Ising triangular-lattice fragment of seven spins with a mode that stretches one bond and shortens another

With Pauli matrices X, Y, Z, and no cut-off on the quanta, whose energy is the unit,
H = h + a†a + gV(a + a†), g = 0.5,
h = 0.5(X₁ + X₂ + X₃ + X₄ + X₅ + X₆ + X₇) + 0.5(Z₁Z₂ + Z₂Z₃ + Z₂Z₄ + Z₃Z₄ + Z₄Z₅ + Z₄Z₆ + Z₅Z₆ + Z₅Z₇),
V = −Z₅Z₆ + Z₅Z₇.
Enclose the lowest energy E.

Bounds are rounded outwards (lower ones down, upper ones up). Gaps come from the printed numbers.

h has the lowest level −4.225. With |A|² = A†A, dropping |a + gV|² leaves h − 0.25V² ≥ −4.801, where
V² = 2 − 2Z₆Z₇.
The bound ignores the commutators
C = [h, V] = i(Y₅Z₆ + Z₅Y₆ − Y₅Z₇ − Z₅Y₇),
D = [V, C] = −4X₅ − 2(X₆ + X₇) + 4X₅Z₆Z₇,
C†C = 4 + 2(X₅X₆ + X₅X₇ − Y₆Y₇ − Z₆Z₇).

Eigenstates have ⟨[H, Va]⟩ = ⟨(C − V)a − gV²⟩ = 0. Adding cg times this and its adjoint turns the square into |a + g(1 − c)V − gcC|², and leaves h − g²[(1 + c²)V² − c(1 − c)D + c²C†C]. Its lowest level, a lower bound on E for any c, is at least −4.648 at c = 0.1, −4.608 at 0.15, −4.593 at 0.2, −4.601 at 0.25 and −4.631 at 0.3 (near the best of eleven values tried, 60 ms in all). For c = 0.2 the operator is
h − 0.26V² + 0.04D − 0.01C†C = −0.56 + 0.5(X₁ + X₂ + X₃ + X₄) + 0.34X₅ + 0.42(X₆ + X₇) + 0.5(Z₁Z₂ + Z₂Z₃ + Z₂Z₄ + Z₃Z₄ + Z₄Z₅ + Z₄Z₆ + Z₅Z₆ + Z₅Z₇) − 0.02(X₅X₆ + X₅X₇ − Y₆Y₇) + 0.54Z₆Z₇ + 0.16X₅Z₆Z₇.

The adiabatic bound works with the coordinate q = (a + a†)/2 instead. The zero-point energy of an oscillator of frequency κ gives a†a ≥ (1 − κ²)q² − (1 − κ)/2, and what is left can be minimized at each q. The lowest level of h + qV is concave in q, so it lies above its chords, and its slope is at most 2 in size. At q = −1.2, −1, …, 1.2 it is at least −5.142, −4.842, −4.587, −4.393, −4.268, −4.213, −4.225, −4.31, −4.475, −4.714, −5.008, −5.337, −5.688. With κ = 0.3 the worst piece is −3.692 − 1.645q + 0.91q² − 0.35, at q ≈ 0.904, so E ≥ −4.786. A finer and wider grid gives −4.782 at κ = 0.3, and a coherent state at q = 0.8 gives E ≤ −4.367.

Ritz gives −4.395 with 1 quantum, −4.460 with 2, −4.4934 with 4 and −4.4956107 with 8. From below, E ≥ x if every 128×128 pivot Fₙ = h + n − x − (n + 1)g²VFₙ₊₁⁻¹V is positive, where a completed square shows Fₙ ≥ n/2 for large n. With that and Ritz at 17 quanta, E is in [−4.4956117, −4.4956116] (0.3 s). Relative to the shift from h's level (≈ 0.271) the gaps are 113% (square), 36% (commutator) and 106% (adiabatic).

uncertified means | h | V² | D | C†C
lowest level at c = 0 | −4.09 | 2.85 | 8.15 | 7.20
at c = 0.2 | −4.08 | 2.81 | 7.10 | 7.09
Ritz state, with ⟨a†a⟩ ≈ 0.37 | −3.93 | 2.79 | 5.49 | 7.10

As g varies, with the lower bounds on the left:
g | square | commutator (c) | adiabatic (κ) | E | coherent state
0.125 | −4.253 | −4.241 (0.2) | −4.270 (0.94) | [−4.235, −4.234] | −4.225
0.25 | −4.342 | −4.294 (0.2) | −4.354 (0.8) | [−4.269, −4.268] | −4.229
0.375 | −4.514 | −4.399 (0.2) | −4.502 (0.55) | [−4.340, −4.339] | −4.241
0.5 | −4.801 | −4.593 (0.2) | −4.782 (0.3) | [−4.496, −4.495] | −4.367
0.75 | −5.821 | −5.524 (0.1) | −5.894 (0.1) | [−5.443, −5.442] | −5.421
1 | −7.449 | −7.177 (0.05) | −7.596 (0.05) | [−7.117, −7.116] | −7.110